Temple and Schur bounds for Ni₃Cu₂ as a fan of 3 triangles

Sites 1, 4, 5 are Ni²⁺ (s = 1); sites 2, 3 are Cu²⁺ (s = 1/2). H = Σ J Sᵢ·Sⱼ over 7 bonds (model values, cm⁻¹):
J = 50 on 3–5
J = 40 on 1–2, 3–4
J = 35 on 2–5
J = 10 on 2–3
J = −8 on 1–5, 4–5
Bound E(S), the lowest energy of total spin S, and find the ground state's spin.

Bounds are rounded outwards (lower ones down, upper ones up), and the squared elements w and the terms of Schur's sum are rounded up. Errors and differences come from the printed numbers.

With S(…) summing spins, H is H₀ = 40 S₁·S₂ − 8 S₄·S₅ + 40 S₃·S(4,5) plus V = −8 S₁·S₅ + 10 S₂·S₃ + 35 S₂·S₅ + 10 S₃·S₅. If S(1,2), S(4,5) and S(3,4,5) have spins a, b and c, H₀ has Kambe's levels ε = 20 a(a+1) − 24 b(b+1) + 20 c(c+1) − 54. Piece by piece,
  5 S(2,3,5)² ≥ 0
  −8 S₁·S₅ ≥ −8×1×1 = −8
  25 S₂·S₅ ≥ −25×(1/2)×(1 + 1) = −25
Pairs in several pieces get their full J: 25 + 10 = 35 on 2–5. Subtract the squares' s(s+1) terms, 10×0.75 + 5×2 = 17.5. So V ≥ −8 − 25 − 17.5 = −50.5.

By Weyl, a sector's nth level is at least its nth ε − 50.5; ρ is this bound for n = 2. Its first Kambe state has ⟨H⟩ = η ≥ E, where each bond of V adds J × projection factors × the dot product of the groups it joins. V's squared elements w to other states follow from 6j symbols, and only nonzero ones are listed. Temple gives E ≥ η − Σw/(ρ − η) if η < ρ. The Schur complement gives E ≥ L if L < ρ and Σ w/(ε − 50.5 − L) ≤ η − L.

S = 2, 8 multiplets: (a, b, c) = (1/2, 2, 3/2) at ε = −108, (3/2, 2, 3/2) at −48, (1/2, 1, 3/2) at −12, (3/2, 1, 1/2) at −12, …
  η = −108 − 8×(4/3)×(3/5)×(3/4) + 10×(−1/3)×(−1/5)×(3/4) + 35×(−1/3)×(3/5)×(3/4) + 10×(1/2)×(−3/2) = −125.05, and ρ = −98.5.
  To (3/2, 2, 3/2) at −48: w = (−3×8 + 10 − 3×35)²×1/25 = 566.44
  To (1/2, 1, 3/2) at −12: w = (−4×8 − 35 + 15×10)²×1/720 < 9.5681
  To (3/2, 1, 1/2) at −12: w = (−8 − 35)²×5/36 < 256.81
  To (1/2, 2, 5/2) at −8: w = (−4×8 + 2×10 − 35)²×1/150 < 14.727
  To (3/2, 1, 3/2) at 48: w = (−8 − 35)²×1/45 < 41.089
  To (3/2, 2, 5/2) at 52: w = (−8 + 2×10 − 35)²×7/300 < 12.344
  Temple: E ≥ −125.05 − 900.9781/26.55 ≥ −159.0, worse than Weyl's −158.5.
  Schur: L = −142 works, as 566.44/43.5 + 9.5681/79.5 + 256.81/79.5 + 14.727/83.5 + 41.089/139.5 + 12.344/143.5 ≤ 13.022 + 0.121 + 3.231 + 0.177 + 0.295 + 0.087 = 16.933 ≤ 16.95.

S = 1, 9 multiplets: (a, b, c) = (1/2, 2, 3/2) at ε = −108, (1/2, 1, 1/2) at −72, (3/2, 2, 3/2) at −48, (1/2, 0, 1/2) at −24, …
  η = −108 − 8×(4/3)×(3/5)×(−5/4) + 10×(−1/3)×(−1/5)×(−5/4) + 35×(−1/3)×(3/5)×(−5/4) + 10×(1/2)×(−3/2) = −1195/12, between −99.59 and −99.58, and ρ = −122.5.
  To (1/2, 1, 1/2) at −72: w = (−4×8 − 35)²×5/162 < 138.6
  To (3/2, 2, 3/2) at −48: w = (−3×8 + 10 − 3×35)²×1/45 < 314.7
  To (1/2, 1, 3/2) at −12: w = (−4×8 − 35 − 9×10)²×5/1296 < 95.1
  To (3/2, 1, 1/2) at −12: w = (−8 − 35)²×5/324 < 28.54
  To (3/2, 1, 3/2) at 48: w = (−8 − 35)²×1/81 < 22.83
  To (3/2, 2, 5/2) at 52: w = (−8 + 2×10 − 35)²×1/20 = 26.45
  Temple fails, as η ≥ ρ.
  Schur: L = −130.1 works, as 138.6/7.6 + 314.7/31.6 + 95.1/67.6 + 28.54/67.6 + 22.83/127.6 + 26.45/131.6 ≤ 18.24 + 9.96 + 1.41 + 0.43 + 0.18 + 0.21 = 30.43 ≤ 30.51.

S = 0, 4 multiplets: (a, b, c) = (1/2, 1, 1/2) at ε = −72, (3/2, 2, 3/2) at −48, (1/2, 0, 1/2) at −24, (3/2, 1, 3/2) at 48.
  η = −72 − 8×(4/3)×(2/3)×(−3/4) + 10×(−1/3)×(−1/3)×(−3/4) + 35×(−1/3)×(2/3)×(−3/4) + 10×(1/2)×(−1) = −200/3, between −66.67 and −66.66, and ρ = −98.5.
  To (3/2, 2, 3/2) at −48: w = (−8 − 35)²×5/18 < 513.7
  To (1/2, 0, 1/2) at −24: w = (−4×8 − 35 − 3×10)²×1/18 < 522.8
  To (3/2, 1, 3/2) at 48: w = (−8 + 2×10 − 35)²×1/18 < 29.39
  Temple fails, as η ≥ ρ.
  Schur: L = −113.9 works, as 513.7/15.4 + 522.8/39.4 + 29.39/111.4 ≤ 33.36 + 13.27 + 0.27 = 46.9 ≤ 47.23.

Diagonalization certifies −135.466 ≤ E(2) ≤ −135.465. Errors from that upper end, relative to η − E ≈ −125.05 + 135.465 = 10.415, with Schur and Ritz keeping the lowest Kambe states exactly:
  Weyl: ≥ −158.5 (221%)
  Temple: ≥ −159.0 (226%)
  1 state: ≥ −142 (63%), ≤ −125.05 (100%)
  2 states: ≥ −137.1 (16%), ≤ −132.6 (28%)
  4 states: ≥ −135.57 (1.0%), ≤ −135.16 (2.9%)
  5 states: ≥ −135.549 (0.81%), ≤ −135.23 (2.3%)
  7 states: ≥ −135.501 (0.35%), ≤ −135.36 (1.0%)
Second-order perturbation theory, −125.05 − 566.44/60 − 9.5681/96 − 256.81/96 − 14.727/100 − 41.089/156 − 12.344/160 ≈ −137.8, is too low by 22% of η − E.

For other spins Weyl gives E(3) ≥ −98.5 from (3/2, 2, 3/2), E(4) ≥ 1.5 from (3/2, 2, 5/2). So S = 2 is lowest, by between −130.1 + 135.465 = 5.365 and −99.58 + 135.466 = 35.886 cm⁻¹.